Exactly solvable pieces for the mixed-spin (1/2, 3/2) Heisenberg model on a 1/8-depleted body-centred cubic lattice, J = (1/2, 1)

Spins 1/2 (A and B sites) and 3/2 (C sites) sit on an infinite body-centred cubic lattice with 1/8 of its sites removed. Its 3D cell has seven sites (A1, A2, B, C1 to C4), and C1(−1,0,0) is C1 shifted by (−1,0,0) cells. Each cell's 24 bonds form two symmetry classes:
class 1, J₁ = 1/2: A1–C1, A1–C1(−1,0,0), A1–C2(0,0,−1), A1–C2(1,0,−1), A1–C3, A1–C3(−1,0,0), A1–C4(0,0,−1), A1–C4(−1,0,−1), A2–C1, A2–C1(−1,0,0), A2–C2, A2–C2(1,0,0), A2–C3(0,−1,0), A2–C3(−1,−1,0), A2–C4(0,−1,0), A2–C4(−1,−1,0) (making a connected net)
class 2, J₂ = 1: B–C1, B–C1(−1,0,0), B–C2, B–C2(1,0,0), B–C3, B–C3(−1,0,0), B–C4, B–C4(−1,0,0) (making one-dimensional strands)
H = Σ J Sᵢ·Sⱼ counts each bond once, with ħ = 1. Bound the ground-state energy per site, e.

Decimal bounds are rounded outwards (lower ones down, upper ones up). Gaps and percentages come from the printed numbers.

Let cₖ be the mean of ⟨S·S⟩ over class k. The classes have 16/7 and 8/7 bonds per site, so e = (8/7)c₁ + (8/7)c₂. An operator inequality on a small piece, averaged over its symmetry copies, constrains c₁ and c₂ in any state. Minimizing e under such constraints gives a lower bound. A piece's sites are numbered as listed, and a sum of spins shares its letter with its quantum number.

Single bonds allow −5/4 ≤ c₁, c₂ ≤ 3/4 for spins 1/2 and 3/2, so e ≥ −20/7, with the optimum c = (−5/4, −5/4).

Stars.
(a) On the eight-arm star {A1, C1, C3, C1(−1,0,0), C2(0,0,−1), C3(−1,0,0), C4(0,0,−1), C2(1,0,−1), C4(−1,0,−1)}, K = S₂+…+S₉ and T = S₁+K give S₁·K = (1/2)T(T+1) − (1/2)K(K+1) − 3/8, with minimum −13/2 at (K, T) = (12, 23/2) (next −6 at (11, 21/2), then −11/2 at (10, 19/2)). Its eight bonds of class 1 give 8c₁ ≥ −13/2, which the last optimum's −10 violates.
(b) The eight-arm star {B, C1, C2, C3, C4, C1(−1,0,0), C2(1,0,0), C3(−1,0,0), C4(−1,0,0)} has the levels of (a). Its eight bonds of class 2 give 8c₂ ≥ −13/2, which the last optimum's −10 violates.
By (a) and (b), e = (1/7)(8c₁) + (1/7)(8c₂) ≥ −13/14 − 13/14 = −13/7, now at c = (−13/16, −13/16).

Complete multipartite pieces.
(c) On the complete bipartite graph of 2 + 4 sites {A1, B, C1, C3, C1(−1,0,0), C3(−1,0,0)}, K = S₁+S₂, L = S₃+S₄+S₅+S₆ and T = K+L give K·L = (1/2)T(T+1) − (1/2)L(L+1) − (1/2)K(K+1), with minimum −7 at (K, L, T) = (1, 6, 5) (next −6 at (1, 5, 4)). Its bonds 1–3, 1–4, 1–5, 1–6 (class 1) and 2–3, 2–4, 2–5, 2–6 (class 2) give 4c₁ + 4c₂ ≥ −7, which the last optimum's −13/2 satisfies.
They gain nothing, as c = (−13/16, −13/16) still satisfies all 5 inequalities kept for these pieces. The others aren't listed here.

Trial states give upper bounds.
Put C1, C2, C3 and C4 down and A1, A2 and B up in every cell. Then 16 of 16 and 8 of 8 bonds are antiparallel, so c = (−3/4, −3/4) and e ≤ −12/7 < −1.7142.
On each antiparallel bond, with i up and j down, now apply exp(−2iθ SˣᵢSʸⱼ), and write s = sin θ, u = cos θ. These gates commute, and a partner of spin S shortens a site's mean spin by u^(2S). Summing 2S over a site's partners gives m = 24 (A1, A2, B) and 6 (C1, C2, C3, C4). With g = uᵐ⁻¹, a gated bond's ⟨S·S⟩ is multiplied by gᵢgⱼ + s(gᵢ + gⱼ):
  c₁ = −(3/4)u²⁸ − (3/4)su⁵ − (3/4)su²³
  c₂ = −(3/4)u²⁸ − (3/4)su⁵ − (3/4)su²³
At s = 0.07, c ≈ (−0.801633, −0.801633) and e ≤ −1.8323.

Each row keeps the pieces above it, except in the last column. Gaps run from the exact fractions above to the −1.8323 of the gated state, relative to its magnitude.
pieces added | inequalities kept for these pieces (the strongest for each left side) | e ≥ | gap | e ≥ from these and single bonds
single bonds | 4 | −2.8572 | 56% | −2.8572
stars | 6 | −1.8572 | 1.4% | −1.8572
complete multipartite pieces | 5 | −1.8572 | 1.4% | −2.0000
The last column also rests on:
  for complete multipartite pieces, e = (2/7)(4c₁ + 4c₂) ≥ −2
Of the inequalities kept in all rows together, eight aren't printed above, as no bound in the table needs them.

So −1.8572 ≤ e ≤ −1.8323. The gated state leaves slack 0.0869 in (a) and 0.0869 in (b). Multiplied by 1/7 and 1/7, that is 50% and 50% of the gap of 0.0249. With e ≤ −1.8323, the inequalities above force −0.813 ≤ c₁ ≤ −0.790; −0.813 ≤ c₂ ≤ −0.790. Separable pairs have c₁ ≥ −3/4 and c₂ ≥ −3/4, so there are entangled bonds in classes 1 and 2.